Boundary terms in a cluster bound for the spinless model with two repulsions on the square-octagon lattice at n = 1/2

Spinless fermions move on an infinite two-dimensional lattice with sites A, B, C and D in each cell. Each cell's bonds, with the far end's cell offset in brackets, are of three types:
  α (in squares): A–B, A–D, B–C, C–D, with t = 1, V = 4
  β (between squares): A–C(1,0), B–D(0,1), with t = 1.5, V = 4
  γ (farther pairs): A–C, B–D, with t = 0, V = 1
Each site has four bonds.

  H = Σ_bonds [−t T_ij + V q_i q_j],

with T_ij = c†_i c_j + h.c. and q_i = n_i − ½. There are n = 1/2 fermions per site, or 2 per cell, and e is the ground-state energy per site.

Take the cluster A01 B10 A11 B11 C11 D11 D12, with sites numbered 1 to 7 in that order. Sites are named by position, so B10 is site B of cell (1,0). Which equalities between the means of equivalent operators raise its lower bound on e most, starting from equal weights?

Bounds are rounded outwards (lower ones down, upper ones up). Gaps and percentages come from the printed numbers.

Averaging a ground state over the lattice's symmetries keeps its energy and gives equivalent terms equal means. All sites are equivalent. So if a cluster operator h has the same total coefficient, for each type of term, as one cell of H, then 4e = ⟨h⟩, which is at least the lowest level λ of h over all sectors of particle number. Particle–hole symmetry makes a chemical potential unnecessary. A cluster's means refer to the lowest state of h, or to a mixture if there are several. The cluster has the bonds α 34 36 45 56, β 15 26 47, γ 35 46. Equal weights give
  h = −(T_15 + T_26 + T_34 + T_36 + T_45 + T_47 + T_56) + 4(q_3 q_4 + q_3 q_6 + q_4 q_5 + q_5 q_6) + (8/3)(q_1 q_5 + q_2 q_6 + q_4 q_7) + (q_3 q_5 + q_4 q_6),
and e ≥ −1.7721. The largest sector has 35 states. Some of the means that should agree are (uncertified)
  T_34 0.389, T_45 0.234;
  q_3 q_4 −0.181, q_4 q_5 −0.148;
  T_15 0.652, T_26 0.544;
  q_1 q_5 −0.232, q_2 q_6 −0.211.

Upper bounds come from trial states. Uncorrelated sites, filled at random, have energy 0. A Hartree–Fock state in a doubled cell (densities that differ by up to 0.86 on equivalent sites) gives e ≤ −1.6546. Separate strips holding 5/6 of the bonds, in matrix-product states of bond dimension 50, give e ≤ −1.4805. A gap is the distance from a lower bound to −1.6546, relative to the energy 1.6546 gained over the uncorrelated sites.

If operators F and G are equivalent in the lattice, a multiple of F − G may be added to h, and the best one forces ⟨F⟩ = ⟨G⟩. Below, operators are averaged over the permutations generated by (2 7)(4 6). For the five types of operator whose means disagree most, among simple ones on up to three orbitals, imposing just the most violated relation gives
  T_34 − T_45, with mean 0.155: e ≥ −1.7620;
  T_15 − T_26, with mean 0.108: e ≥ −1.7676;
  T_24 − T_13, with mean 0.047: e ≥ −1.7714;
  q_5 T_46 − q_3 T_46, with mean 0.035: e ≥ −1.7684;
  q_4 q_5 − q_3 q_4, with mean 0.033: e ≥ −1.7526.
Each step below makes such trials and keeps the best, reoptimizing all coefficients. An arrow is a translation, and ~ another symmetry.
step | F | G | their sites | ⟨F⟩, ⟨G⟩ before | both after | lower bound | its rise as a share of the starting gap
1 | q_4 q_5 | q_3 q_4 | B11 C11 ~ A11 B11 | −0.148, −0.181 | −0.164 | −1.7526 | 17%
2 | q_2 q_4 | q_1 q_3 | B10 B11 ~ A01 A11 | −0.133, −0.162 | −0.142 | −1.7480 | 3.9%
3 | T_34 | T_45 | A11 B11 ~ B11 C11 | 0.371, 0.249 | 0.302 | −1.7410 | 6.0%
4 | q_3 T_14 | q_4 T_25 | A11 A01 B11 ~ B11 B10 C11 | 0.032, 0.021 | 0.024 | −1.7397 | 1.1%
5 | T_15 | T_26 | A01 C11 ~ B10 D11 | 0.555, 0.547 | 0.548 | −1.7395 | 0.2%
6 | q_5 T_27 | q_3 T_27 | C11 B10 D12 ~ A11 B10 D12 | −0.004, −0.010 | −0.006 | −1.7393 | 0.2%
7 | T_24 | T_13 | B10 B11 ~ A01 A11 | −0.072, −0.080 | −0.074 | −1.7393 | 0%

Steps 2, 4, 6 and 7 bring in operators that h did not contain. Rounded to three decimals, the final certificate adds to h
  2.121(q_4 q_5 − q_3 q_4) + 2.188(q_2 q_4 − q_1 q_3) + 0.452(T_34 − T_45) + 0.679(q_3 T_14 − q_4 T_25) + 0.232(T_15 − T_26) + 0.239(q_5 T_27 − q_3 T_27) + 0.025(T_24 − T_13).
With 0, 1, 2, … fermions the lowest levels are about 6.50, −2.09, −6.73, −6.957, −6.957, −6.73, −2.09, 6.50. The proved minimum gives e ≥ −6.9569/4 ≥ −1.7393.

Optimizing the weights of H's terms imposes 5 relations and gives −1.7436. Whole families add to that:
family | more relations | lower bound | share of that gap closed
+ q_k T_ij | 14 | −1.7392 | 4.9%
+ q_i q_j | 3 | −1.7393 | 4.8%
+ T_ij | 1 | −1.7419 | 1.9%
+ the families on up to two orbitals together | 4 | −1.7392 | 4.9%
+ the families on up to three orbitals together | 18 | −1.7392 | 4.9%
The single families' largest mismatches at the optimized weights are q_1 T_35 0.071 against q_2 T_46 0.044; q_2 q_4 −0.146 against q_1 q_3 −0.160; T_24 −0.079 against T_13 −0.198.
The last row took 0.1 s from a warm start, and the seven chosen relations reach 99.7% of its gain over their starting point.

The gap 0.0846 of the best bound splits among the terms of H by the difference of their uncertified means:
term | coefficient per site | mean in the bound | in the best trial state | part of the gap
T_ij on α bonds | −1 | 0.29832 | 0.22921 | 0.0691
q_i q_j on α bonds | 4 | −0.16504 | −0.19645 | −0.1256
T_ij on β bonds | −0.75 | 0.54764 | 0.38622 | 0.1211
q_i q_j on β bonds | 2 | −0.21824 | −0.22061 | −0.0047
q_i q_j on γ bonds | 0.5 | 0.13311 | 0.18261 | 0.0248
These approximate parts add up to 0.0847.

Result: −1.7392 ≤ e ≤ −1.6546, a gap of 5.1%. The lower bound comes from adding the family q_k T_ij, by a separate certificate that is not shown.